Anticommuting sets for an Ising model with transverse fields on some sites on a triangle with a tail

Each site has a spin ½ with Pauli matrices X, Y, Z, and a string is a product of these. Enclose the lowest eigenvalue E₀ of
  (a) H = −3Z₁Z₂ − 2Z₁Z₃ − 2Z₂Z₃ − 2Z₃Z₄ − 3X₂ − 2X₃ − X₄
  (b) H = 3Z₁Z₂ + Z₁Z₃ + Z₂Z₃ − 2Z₃Z₄ − 2X₁
  (c) H = Z₁Z₂ + Z₁Z₃ + Z₂Z₃ + Z₃Z₄ − 3X₁ − 3X₂

Bounds are rounded outwards (lower ones down, upper ones up). Percentages come from the rounded numbers as printed.

(a) Giving each term its own lowest eigenvalue, E₀ ≥ −15. These terms anticommute:
  Z₁Z₂ with X₂
  Z₁Z₃ with X₃
  Z₂Z₃ with X₂, X₃
  Z₃Z₄ with X₃, X₄
A sum Σ aP of mutually anticommuting strings squares to Σ a², so it is at least −√(Σ a²). Splitting the terms into such groups,
  −3X₂ − 3Z₁Z₂ ≥ −√(9 + 9) = −3√2
  −2X₃ − 2Z₁Z₃ ≥ −√(4 + 4) = −2√2
  −X₄ − 2Z₃Z₄ ≥ −√(1 + 4) = −√5
  −2Z₂Z₃ ≥ −2
and E₀ ≥ −2 − 5√2 − √5 ≥ −11.3072.

Putting a = ⟨P⟩ gives Σ⟨P⟩² ≤ 1 on any such set. These inequalities can be added with weights, even where the sets overlap. The weighted sets
  6 × {Z₁Z₂, X₂}
  4 × {Z₁Z₃, X₃}
  3 × {Z₂Z₃, X₂}
  1 × {Z₂Z₃, X₃}
  1 × {Z₃Z₄, X₃}
  3 × {Z₃Z₄, X₄}
add up to 6⟨Z₁Z₂⟩² + 4⟨Z₁Z₃⟩² + 4⟨Z₂Z₃⟩² + 4⟨Z₃Z₄⟩² + 9⟨X₂⟩² + 6⟨X₃⟩² + 3⟨X₄⟩² ≤ 18. By Cauchy–Schwarz, with each squared coupling divided by its coefficient in that sum,
  ⟨H⟩² ≤ 18·(9/6 + 4/4 + 4/4 + 4/4 + 9/9 + 4/6 + 1/3) = 117,
so E₀ ≥ −3√13 ≥ −10.8167.

For an upper bound, take these blocks side by side (unnormalized, with Z = 1 on ↑):
  |↑⟩ on site 1, with ⟨Z₁⟩ = 1
  4|↑⟩ + |↓⟩ on site 2, with ⟨X₂⟩ = 8/17, ⟨Z₂⟩ = 15/17
  5|↑⟩ + |↓⟩ on site 3, with ⟨X₃⟩ = 5/13, ⟨Z₃⟩ = 12/13
  4|↑⟩ + |↓⟩ on site 4, with ⟨X₄⟩ = 8/17, ⟨Z₄⟩ = 15/17
A term's mean is the product of its parts' means in the blocks. This gives ⟨H⟩ = −3·(15/17) − 2·(12/13) − 2·(15/17)·(12/13) − 2·(12/13)·(15/17) − 3·(8/17) − 2·(5/13) − 8/17 = −2299/221 ≤ −10.4027.

Hence −10.8167 ≤ E₀ ≤ −10.4027, a gap of 4.0% of the trial energy's depth below the spectrum's mean (at 0). Numerically (uncertified) E₀ ≈ −10.4419, so the lower bound has 91% of the slack.

(b) Term by term, E₀ ≥ −9. These terms anticommute:
  Z₁Z₂ with X₁
  Z₁Z₃ with X₁
Grouping the terms,
  −2X₁ + 3Z₁Z₂ ≥ −√(4 + 9) = −√13
  Z₁Z₃ + Z₂Z₃ − 2Z₃Z₄ ≥ −4 (term by term)
and E₀ ≥ −4 − √13 ≥ −7.6056.

The weighted sets
  3 × {Z₁Z₂, X₁}
  1 × {Z₁Z₃, X₁}
  1 × {Z₂Z₃}
  2 × {Z₃Z₄}
add up to 3⟨Z₁Z₂⟩² + ⟨Z₁Z₃⟩² + ⟨Z₂Z₃⟩² + 2⟨Z₃Z₄⟩² + 4⟨X₁⟩² ≤ 7. By Cauchy–Schwarz,
  ⟨H⟩² ≤ 7·(9/3 + 1 + 1 + 4/2 + 4/4) = 56,
so E₀ ≥ −2√14 ≥ −7.4834.

For an upper bound, take these blocks side by side:
  5|↑↓⟩ + 2|↓↓⟩ on sites 1 and 2, with ⟨X₁⟩ = 20/29, ⟨Z₁⟩ = 21/29, ⟨Z₂⟩ = −1, ⟨Z₁Z₂⟩ = −21/29
  |↑↑⟩ on sites 3 and 4, with ⟨Z₃⟩ = ⟨Z₃Z₄⟩ = 1
This gives ⟨H⟩ = 3·(−21/29) + 21/29 − 1 − 2 − 2·(20/29) = −169/29 ≤ −5.8275.

Hence −7.4834 ≤ E₀ ≤ −5.8275, a gap of 28% of the trial energy's depth below the spectrum's mean (at 0). Numerically E₀ ≈ −5.8284, so the lower bound has over 99% of the slack.

(c) Term by term, E₀ ≥ −10. These terms anticommute:
  Z₁Z₂ with X₁, X₂
  Z₁Z₃ with X₁
  Z₂Z₃ with X₂
Grouping the terms,
  −3X₁ + Z₁Z₂ ≥ −√(9 + 1) = −√10
  −3X₂ + Z₂Z₃ ≥ −√(9 + 1) = −√10
  Z₁Z₃ + Z₃Z₄ ≥ −2 (term by term)
and E₀ ≥ −2 − 2√10 ≥ −8.3246.

The weighted sets
  1 × {Z₁Z₂, X₁}
  1 × {Z₁Z₂, X₂}
  2 × {Z₁Z₃, X₁}
  2 × {Z₂Z₃, X₂}
  1 × {Z₃Z₄}
add up to 2⟨Z₁Z₂⟩² + 2⟨Z₁Z₃⟩² + 2⟨Z₂Z₃⟩² + ⟨Z₃Z₄⟩² + 3⟨X₁⟩² + 3⟨X₂⟩² ≤ 7. By Cauchy–Schwarz,
  ⟨H⟩² ≤ 7·(1/2 + 1/2 + 1/2 + 1 + 9/3 + 9/3) = 119/2,
so E₀ ≥ −√238/2 ≥ −7.7137.

For an upper bound, take these blocks side by side:
  4|↑↑⟩ + 6|↑↓⟩ + 6|↓↑⟩ + 7|↓↓⟩ on sites 1 and 2, with ⟨X₁⟩ = ⟨X₂⟩ = 132/137, ⟨Z₁⟩ = ⟨Z₂⟩ = −33/137, ⟨Z₁Z₂⟩ = −7/137
  |↑↓⟩ on sites 3 and 4, with ⟨Z₃⟩ = 1, ⟨Z₃Z₄⟩ = −1
This gives ⟨H⟩ = −7/137 − 33/137 − 33/137 − 1 − 3·(132/137) − 3·(132/137) = −1002/137 ≤ −7.3138.

Hence −7.7137 ≤ E₀ ≤ −7.3138, a gap of 5.5% of the trial energy's depth below the spectrum's mean (at 0). Numerically E₀ ≈ −7.3172, so the lower bound has over 99% of the slack.